Three-index conditions on a few orbitals: the 4-pyridyl radical (C₅H₄N), (7e, 7o)

The model geometry is planar C2v, with these bond lengths in Å: C1–C2, C1–C5 1.37; C2–C3, C4–C5 1.40; C3–N, C4–N 1.31; C2–H1, C5–H4 1.08; C3–H2, C4–H3 1.08. Angles: C5–C1–C2 122°, C3–C2–C1 117°, H1–C2–C1 123°, H2–C3–C2 121°. H is the Coulomb Hamiltonian of 7 electrons in the 7 natural orbitals of a ²A₁ CASSCF/cc-pVDZ solution, with 17 inner orbitals (10 a₁, 7 b₂) kept full. This finite model is defined by its integrals in double precision, and its lower bounds say nothing about the continuum.

Orbitals (C2v labels; main atomic weights):
1 (b₁): π(C–C, C–N); C3/C4 2p 34%, C2/C5 2p 30%, N 2p 21%
2 (a₂): π(C2–C3, C4–C5); C2/C5 2p 50%, C3/C4 2p 49%
3 (b₁): π(C–C, C–N); N 2p 34%, C1 2p 32%, C2/C5 2p 21%
4 (a₁): on C1; C1 2p 75%, C1 2s 17%
5 (b₁): π*(C–C, C–N); C1 2p 35%, N 2p 28%, C3/C4 2p 20%
6 (a₂): π*(C2–C3, C4–C5); C3/C4 2p 50%, C2/C5 2p 49%
7 (b₁): π*(C–C, C–N); C2/C3/C4/C5 2p 67%, C1 2p 17%

The determinant Φ with occupations |2221000⟩ and unpaired spins up lies at −246.0586 hartree. E is H's lowest doublet eigenvalue, in millihartree (mEh) from there, and −E will be called the correlation energy. On which orbitals must T1 and T2′ be imposed to mend the DQG lower bound?

Energy bounds are rounded outwards (lower ones down, upper ones up). The gaps and percentages that follow come from the printed numbers.

⟨H⟩ is linear in the one- and two-electron density matrices (the moments), so its minimum under conditions that every state obeys is a lower bound, here certified in interval arithmetic. The minimizing moments are called the optimum. With annihilators a, occupations n = a†a and their total N, ⟨B†B⟩ ≥ 0 for any linear combination B of monomials aa (D), a†a† (Q) or a†a (G). For aaa (T1) or a†aa (T2), the three-electron terms cancel in ⟨B†B + BB†⟩ ≥ 0. T2′ is ⟨B†B + CC†⟩ ≥ 0, where C is of type a†aa and B adds single annihilators to it. With S_z = S = 1/2, the sum rules are ⟨X(N↑ − 4)⟩ = ⟨X(N↓ − 3)⟩ = ⟨XS₊⟩ = 0 for X = 1 or a†a.

Full CI (188 ²A₁ functions) gives a state Ψ with the leading weights |2221000⟩ 0.879, |2111110⟩ 0.030, |2021020⟩ 0.022, |2201200⟩ 0.020, |1211101⟩ 0.013, |1121011⟩ 0.012 and occupations 1.959, 1.902, 1.898, 1.000, 0.105, 0.099, 0.038. Ψ proves E ≤ −79.011 and is numerically exact, so a lower bound's gap to that is its own slack. DQG gives E ≥ −92.38 in 0.5 s, a gap of 13.369 mEh, or 17% of the correlation energy.

Restricted to k orbitals, T1 and T2′ are matrices with one row for each operator, or C(2k,3) + 2k C(2k,2) + 2k rows. The DQG optimum, with (uncertified) occupations 1.949, 1.888, 1.886, 1.001, 0.117, 0.110, 0.049, violates them by over 10⁻⁵ on 6 of the 21 pairs, 33 of the 35 triples and 35 of the 35 quadruples of orbitals. An eigenvalue is the least value of a condition's mean square over B with coefficients of norm 1. Each line below adds the conditions on one of the most violated sets to DQG, or on all sets of a size at once, as separate matrices.
orbitals | rows | lowest eigenvalue | E ≥ | DQG gap closed
{1,7} | 32 | −0.0059 | −92.27 | 0.8%
{4,5} | 32 | −0.0011 | −92.38 | 0%
{3,6,7} | 116 | −0.012 | −91.87 | 3.8%
{1,2,5} | 116 | −0.012 | −91.90 | 3.6%
{2,5,7} | 116 | −0.0090 | −92.06 | 2.4%
{1,3,5,7} | 288 | −0.015 | −90.19 | 16%
{2,3,5,6} | 288 | −0.013 | −91.53 | 6.4%
{1,2,6,7} | 288 | −0.013 | −90.83 | 12%
{1,3,6,7} | 288 | −0.012 | −91.53 | 6.4%
all pairs | 672 | – | −92.27 | 0.8%
all triples | 4060 | – | −91.12 | 9.4%

Now grow the best of those quadruples, 1, 3 [π(C–C, C–N)] and 5, 7 [π*(C–C, C–N)], by adding each time the orbital that exposes the lowest eigenvalue. The DQG optimum violates T1 on the set. Take B₁ = a₇↑a₅↓a₅↑ and B₂ = a₇↑a₃↓a₃↑ (braces are anticommutators).
rounded mean of | Ψ | DQG
{B₁†, B₁} = n₅↑n₅↓n₇↑ + (1−n₅↑)(1−n₅↓)(1−n₇↑) = 1 − n₅↑ − n₅↓ − n₇↑ + n₅↑n₅↓ + n₅↑n₇↑ + n₅↓n₇↑ | 0.911 | 0.918
{B₂†, B₂} = n₃↑n₃↓n₇↑ + (1−n₃↑)(1−n₃↓)(1−n₇↑) | 0.032 | 0.018
{B₁†, B₂} = [n₇↑ + (1−n₇↑)]a†₅↑a†₅↓a₃↓a₃↑ = a†₅↑a†₅↓a₃↓a₃↑ | −0.142 | −0.138
In the last column the cross term's size exceeds the Cauchy–Schwarz limit √(0.918×0.018) = 0.129. For B = B₁ + 6B₂, ⟨B†B + BB†⟩ = 0.918 + 36×0.018 − 12×0.138 = −0.090, against 0.359 in Ψ.
The DQG optimum violates T2′ on the set. Take B₁ = a†₁↑a₅↓a₁↓ and B₂ = a†₇↑a₇↓a₅↓.
rounded mean of | Ψ | DQG
{B₁†, B₁} = (1−n₁↑)n₁↓n₅↓ + n₁↑(1−n₁↓)(1−n₅↓) = n₁↑ − n₁↑n₁↓ − n₁↑n₅↓ + n₁↓n₅↓ | 0.0128 | 0.0058
{B₂†, B₂} = n₅↓(1−n₇↑)n₇↓ + (1−n₅↓)n₇↑(1−n₇↓) | 0.0087 | 0.0037
{B₁†, B₂} = −[n₅↓ + (1−n₅↓)]a†₁↓a†₇↑a₇↓a₁↑ = −a†₁↓a†₇↑a₇↓a₁↑ | −0.0035 | −0.0056
In the last column the cross term's size exceeds the Cauchy–Schwarz limit √(0.0058×0.0037) = 0.0046. For B = B₁ + B₂, ⟨B†B + BB†⟩ = 0.0058 + 0.0037 − 2×0.0056 = −0.0017, against 0.0145 in Ψ. With 288 rows on {1,3,5,7} (1.1 s), E ≥ −90.19: 16% of the DQG gap is closed.

Adding orbital 2, 4 or 6 would expose an eigenvalue of −0.0095, −0.0056 or −0.0091, so 2 [π(C2–C3, C4–C5)] is next. The previous optimum violates T1 on the enlarged set. Take B₁ = a₇↑a₂↓a₂↑, B₂ = a₅↑a₃↓a₁↑ and B₃ = a₇↑a₁↓a₁↑, with {B₁†, B₂} = 0.
rounded mean of | Ψ | optimum
{B₁†, B₁} = n₂↑n₂↓n₇↑ + (1−n₂↑)(1−n₂↓)(1−n₇↑) = 1 − n₂↑ − n₂↓ − n₇↑ + n₂↑n₂↓ + n₂↑n₇↑ + n₂↓n₇↑ | 0.0362 | 0.0289
{B₂†, B₂} = n₁↑n₃↓n₅↑ + (1−n₁↑)(1−n₃↓)(1−n₅↑) | 0.0145 | 0.0148
{B₃†, B₃} = n₁↑n₁↓n₇↑ + (1−n₁↑)(1−n₁↓)(1−n₇↑) | 0.0070 | 0.0085
{B₁†, B₃} = [n₇↑ + (1−n₇↑)]a†₂↑a†₂↓a₁↓a₁↑ = a†₂↑a†₂↓a₁↓a₁↑ | 0.0085 | 0.0142
{B₂†, B₃} = [n₁↑ + (1−n₁↑)]a†₃↓a†₅↑a₇↑a₁↓ = a†₃↓a†₅↑a₇↑a₁↓ | −0.0046 | −0.0068
For B = B₁ − B₂ − 2B₃, the last column gives ⟨B†B + BB†⟩ = 0.0289 + 0.0148 + 4×0.0085 − 4×0.0142 − 4×0.0068 = −0.0063, against 0.0263 in Ψ.
The previous optimum violates T2′ on the enlarged set. Take B₁ = a†₁↑a₅↓a₂↓ and B₂ = a†₂↑a₅↓a₁↓.
rounded mean of | Ψ | optimum
{B₁†, B₁} = (1−n₁↑)n₂↓n₅↓ + n₁↑(1−n₂↓)(1−n₅↓) = n₁↑ − n₁↑n₂↓ − n₁↑n₅↓ + n₂↓n₅↓ | 0.030 | 0.031
{B₂†, B₂} = n₁↓(1−n₂↑)n₅↓ + (1−n₁↓)n₂↑(1−n₅↓) | 0.010 | 0.002
{B₁†, B₂} = −[n₅↓ + (1−n₅↓)]a†₂↑a†₂↓a₁↓a₁↑ = −a†₂↑a†₂↓a₁↓a₁↑ | −0.009 | −0.014
In the last column the cross term's size exceeds the Cauchy–Schwarz limit √(0.031×0.002) = 0.008. For B = B₁ + 2B₂, ⟨B†B + BB†⟩ = 0.031 + 4×0.002 − 4×0.014 = −0.017, against 0.034 in Ψ. With 580 rows on {1,2,3,5,7} (1.7 s), E ≥ −88.05: 32% of the DQG gap is closed.

Adding orbital 4 or 6 would expose an eigenvalue of −0.0052 or −0.017, so 6 [π*(C2–C3, C4–C5)] is next. The previous optimum violates T1 on the enlarged set. Take B₁ = a₇↑a₂↑a₁↓, B₂ = a₅↑a₃↓a₂↑ and B₃ = a₆↑a₂↓a₂↑.
rounded mean of | Ψ | optimum
{B₁†, B₁} = n₁↓n₂↑n₇↑ + (1−n₁↓)(1−n₂↑)(1−n₇↑) = 1 − n₁↓ − n₂↑ − n₇↑ + n₁↓n₂↑ + n₁↓n₇↑ + n₂↑n₇↑ | 0.0089 | 0.0109
{B₂†, B₂} = n₂↑n₃↓n₅↑ + (1−n₂↑)(1−n₃↓)(1−n₅↑) | 0.0077 | 0.0067
{B₃†, B₃} = n₂↑n₂↓n₆↑ + (1−n₂↑)(1−n₂↓)(1−n₆↑) | 0.0048 | 0.0017
{B₁†, B₂} = −[n₂↑ + (1−n₂↑)]a†₁↓a†₇↑a₅↑a₃↓ = −a†₁↓a†₇↑a₅↑a₃↓ | 0.0046 | 0.0061
{B₁†, B₃} = −[n₂↑ + (1−n₂↑)]a†₁↓a†₇↑a₆↑a₂↓ = −a†₁↓a†₇↑a₆↑a₂↓ | −0.0030 | −0.0048
{B₂†, B₃} = [n₂↑ + (1−n₂↑)]a†₃↓a†₅↑a₆↑a₂↓ = a†₃↓a†₅↑a₆↑a₂↓ | 0.0012 | 0.0048
For B = B₁ − B₂ + B₃, the last column gives ⟨B†B + BB†⟩ = 0.0109 + 0.0067 + 0.0017 − 2×0.0061 − 2×0.0048 − 2×0.0048 = −0.0121, against 0.0038 in Ψ.
The previous optimum violates T2′ on the enlarged set. Take B₁ = a†₆↓a₅↓a₂↓ and B₂ = a†₅↑a₆↑a₂↓.
rounded mean of | Ψ | optimum
{B₁†, B₁} = n₂↓n₅↓(1−n₆↓) + (1−n₂↓)(1−n₅↓)n₆↓ = n₆↓ + n₂↓n₅↓ − n₂↓n₆↓ − n₅↓n₆↓ | 0.0567 | 0.0545
{B₂†, B₂} = n₂↓(1−n₅↑)n₆↑ + (1−n₂↓)n₅↑(1−n₆↑) | 0.0070 | 0.0010
{B₁†, B₂} = [n₂↓ + (1−n₂↓)]a†₅↑a†₅↓a₆↓a₆↑ = a†₅↑a†₅↓a₆↓a₆↑ | 0.0111 | 0.0133
In the last column the cross term's size exceeds the Cauchy–Schwarz limit √(0.0545×0.0010) = 0.0074. For B = B₁ − 3B₂, ⟨B†B + BB†⟩ = 0.0545 + 9×0.0010 − 6×0.0133 = −0.0163, against 0.0531 in Ψ. With 1,024 rows on {1,2,3,5,6,7} (4.7 s), E ≥ −80.035: 92% of the DQG gap is closed.

Orbital 4 [on C1] comes last. With 1,652 rows on {1,2,3,4,5,6,7} (6.9 s), E ≥ −79.596: 96% of the DQG gap is closed, and 0.585 mEh (0.74% of the correlation energy) is left.

Leaving one orbital out loses part of the full gain, from DQG to T1 and T2′ on all orbitals:
orbital | occupation in Ψ | E ≥ | share of the full gain lost
1 [π(C–C, C–N)] | 1.959 | −88.59 | 70%
2 [π(C2–C3, C4–C5)] | 1.902 | −87.14 | 59%
3 [π(C–C, C–N)] | 1.898 | −87.98 | 66%
4 [on C1] | 1.000 | −80.035 | 3.4%
5 [π*(C–C, C–N)] | 0.105 | −87.94 | 65%
6 [π*(C2–C3, C4–C5)] | 0.099 | −87.11 | 59%
7 [π*(C–C, C–N)] | 0.038 | −88.60 | 70%

So 6 of the 7 orbitals, with 62% of the rows, bring 97% of what all 7 gain.